Exactly solvable pieces for the spin-1 Heisenberg model on the stacked kagome lattice, J = (1, 1)

Spins 1 sit on the infinite stacked kagome lattice (identical layers directly above each other). Its 3D cell has three sites (A1 to A3), and A2(0,1,0) is A2 shifted by (0,1,0) cells. Each cell's nine bonds form two symmetry classes:
class 1, J₁ = 1: A1–A2, A1–A2(0,1,0), A1–A3, A1–A3(−1,1,0), A2–A3, A2–A3(−1,0,0) (in a layer, making sheets)
class 2, J₂ = 1: A1–A1(0,0,1), A2–A2(0,0,1), A3–A3(0,0,1) (between layers, making chains)
H = Σ J Sᵢ·Sⱼ counts each bond once, with ħ = 1. Bound the ground-state energy per site, e.

Decimal bounds are rounded outwards (lower ones down, upper ones up). Gaps and percentages come from the printed numbers.

Let cₖ be the mean of ⟨S·S⟩ over class k. The classes have 2 and 1 bonds per site, so e = 2c₁ + c₂. An operator inequality on a small piece, averaged over its symmetry copies, constrains c₁ and c₂ in any state. Minimizing e under such constraints gives a lower bound. A piece's sites are numbered as listed, and a sum of spins shares its letter with its quantum number.

Single bonds allow −2 ≤ c₁, c₂ ≤ 1, so e ≥ −6, with the optimum c = (−2, −2).

Stars.
(a) On the six-arm star {A1, A2, A3, A1(0,0,1), A1(0,0,−1), A2(0,1,0), A3(−1,1,0)}, K = S₂+…+S₇ and T = S₁+K give S₁·K = (1/2)T(T+1) − (1/2)K(K+1) − 1, with minimum −7 at (K, T) = (6, 5) (next −6 at (5, 4), then −5 at (4, 3)). Its bonds 1–2, 1–3, 1–6, 1–7 (class 1) and 1–4, 1–5 (class 2) give 4c₁ + 2c₂ ≥ −7, which the last optimum's −12 violates.
By (a), e = (1/2)(4c₁ + 2c₂) ≥ −7/2, now at c = (−1, −3/2).

Simplices.
(b) On the triangle {A1, A2, A3}, T = S₁+S₂+S₃ gives S₁·S₂ + S₁·S₃ + S₂·S₃ = (1/2)T(T+1) − 3, with minimum −3 at T = 0 (next −2 at 1, then 0 at 2). Its three bonds of class 1 give 3c₁ ≥ −3, which the last optimum's −3 just meets.
They gain nothing, as c = (−1, −3/2) still satisfies the one inequality kept for these pieces.

Complete multipartite pieces.
(c) On the square {A1, A2(0,0,1), A2, A1(0,0,1)} (opposite corners first), K = S₁+S₂, L = S₃+S₄ and T = K+L give K·L = (1/2)T(T+1) − (1/2)L(L+1) − (1/2)K(K+1), with minimum −6 at (K, L, T) = (2, 2, 0) (next −5 at (2, 2, 1)). Its bonds 1–3, 2–4 (class 1) and 1–4, 2–3 (class 2) give 2c₁ + 2c₂ ≥ −6, which the last optimum's −5 satisfies.
They gain nothing, as c = (−1, −3/2) still satisfies the one inequality kept for these pieces.

Pieces with weighted inner bonds.
(d) On the 5-site piece {A1, A1(0,0,1), A1(0,0,−1), A2, A3}, K = S₄+S₅, L = S₂+S₃+K and T = S₁+L give 2S₁·L + S₄·S₅ = T(T+1) − L(L+1) + (1/2)K(K+1) − 4, with minimum −9 at (K, L, T) = (1, 3, 2) and (2, 4, 3) (next −8 at (0, 2, 1)). Its bonds 1–4, 1–5, 4–5 (class 1) and 1–2, 1–3 (class 2), counted with their weights, give 5c₁ + 4c₂ ≥ −9, which the last optimum's −11 violates.
(e) On the 7-site piece {A1, A1(0,0,1), A1(0,0,−1), A2, A3, A2(0,1,0), A3(−1,1,0)}, K = S₄+S₅, L = S₆+S₇, M = S₂+S₃+K+L and T = S₁+M give 2S₁·M + S₆·S₇ + S₄·S₅ = T(T+1) − M(M+1) + (1/2)L(L+1) + (1/2)K(K+1) − 6, with minimum −12 at (K, L, M, T) = (1, 1, 4, 3), (1, 2, 5, 4) and (2, 2, 6, 5) (next −11 at (0, 1, 3, 2) and (0, 2, 4, 3)), up to swapping like groups of sites. Its bonds 1–4, 1–5, 1–6, 1–7, 4–5, 6–7 (class 1) and 1–2, 1–3 (class 2), counted with their weights, give 10c₁ + 4c₂ ≥ −12, which the last optimum's −16 violates.
By (d) and (e), e = (1/10)(5c₁ + 4c₂) + (3/20)(10c₁ + 4c₂) ≥ −9/10 − 9/5 = −27/10, now at c = (−3/5, −3/2).

Trial states give upper bounds.
Point the spins in a plane, with A1 at 0°, A2 at 120°, A3 at 240°, and turn them by 0°, 0° and 180° per cell along the three axes. Then c₁ = cos 120° and c₂ = cos 180°, so e ≤ −2.
Put A3 down and A1 and A2 up, reversing with each step along the third axis. Then 4 of 6 and 3 of 3 bonds are antiparallel, so c = (−1/3, −1) and e ≤ −5/3 < −1.6666.
On each antiparallel bond, with i up and j down, now apply exp(−2iθ SˣᵢSʸⱼ), and write s = sin θ, u = cos θ. These gates commute, and a partner of spin S shortens a site's mean spin by u^(2S). Summing 2S over a site's partners gives m = 8 (A1, A2) and 12 (A3). With g = uᵐ⁻¹, a gated bond's ⟨S·S⟩ is multiplied by gᵢgⱼ + s(gᵢ + gⱼ), and any other's by u^(2S) for each partner that its ends don't share:
  c₁ = (1/3)u¹² − (2/3)u¹⁸ − (2/3)su⁷ − (2/3)su¹¹
  c₂ = −(2/3)u¹⁴ − (1/3)u²² − (4/3)su⁷ − (2/3)su¹¹
At s = 0.13, c ≈ (−0.4315, −1.1102) and e ≤ −1.9732.

Each row keeps the pieces above it, except in the last column. Gaps run from the exact fractions above to the −2 of the coplanar state, relative to its magnitude.
pieces added | inequalities kept for these pieces (the strongest for each left side) | e ≥ | gap | e ≥ from these and single bonds
single bonds | 4 | −6.0000 | 200% | −6.0000
stars | 6 | −3.5000 | 75% | −3.5000
simplices | 1 | −3.5000 | 75% | −4.0000
complete multipartite pieces | 1 | −3.5000 | 75% | −5.0000
pieces with weighted inner bonds | 14 | −2.7000 | 35% | −2.7000
The last column also rests on:
  for simplices, e = c₂ + (2/3)(3c₁) ≥ −2 − 2 = −4
  for complete multipartite pieces, e = c₁ + (1/2)(2c₁ + 2c₂) ≥ −2 − 3 = −5
Of the inequalities kept in all rows together, 17 aren't printed above, as no bound in the table needs them.

So −2.7000 ≤ e ≤ −2.0000. The coplanar state, with c = (−1/2, −1), leaves slack 5/2 in (d) and 3 in (e). Multiplied by 1/10 and 3/20, that is 36% and 64% of the gap of 7/10. With e ≤ −2, the inequalities above force −1.000 ≤ c₁ ≤ 0.000; c₂ ≤ 0.000.

Varying J₂ alone also uses:
  2c₂ ≥ −3, from equal weights on the two-arm star {A1, A1(0,0,1), A1(0,0,−1)}
  10c₁ ≥ −8, from weights 2 (1–2, 1–3, 1–4, 1–5) and 1 (2–3, 4–5) on the bow tie {A1, A2, A3, A2(0,1,0), A3(−1,1,0)}
The bound is then a broken line:
J₂ | optimal c | e ≥
0 to 4/5 | (−4/5, −1) | −8/5 − J₂
4/5 to 2 | (−3/5, −3/2) | −6/5 − (3/2)J₂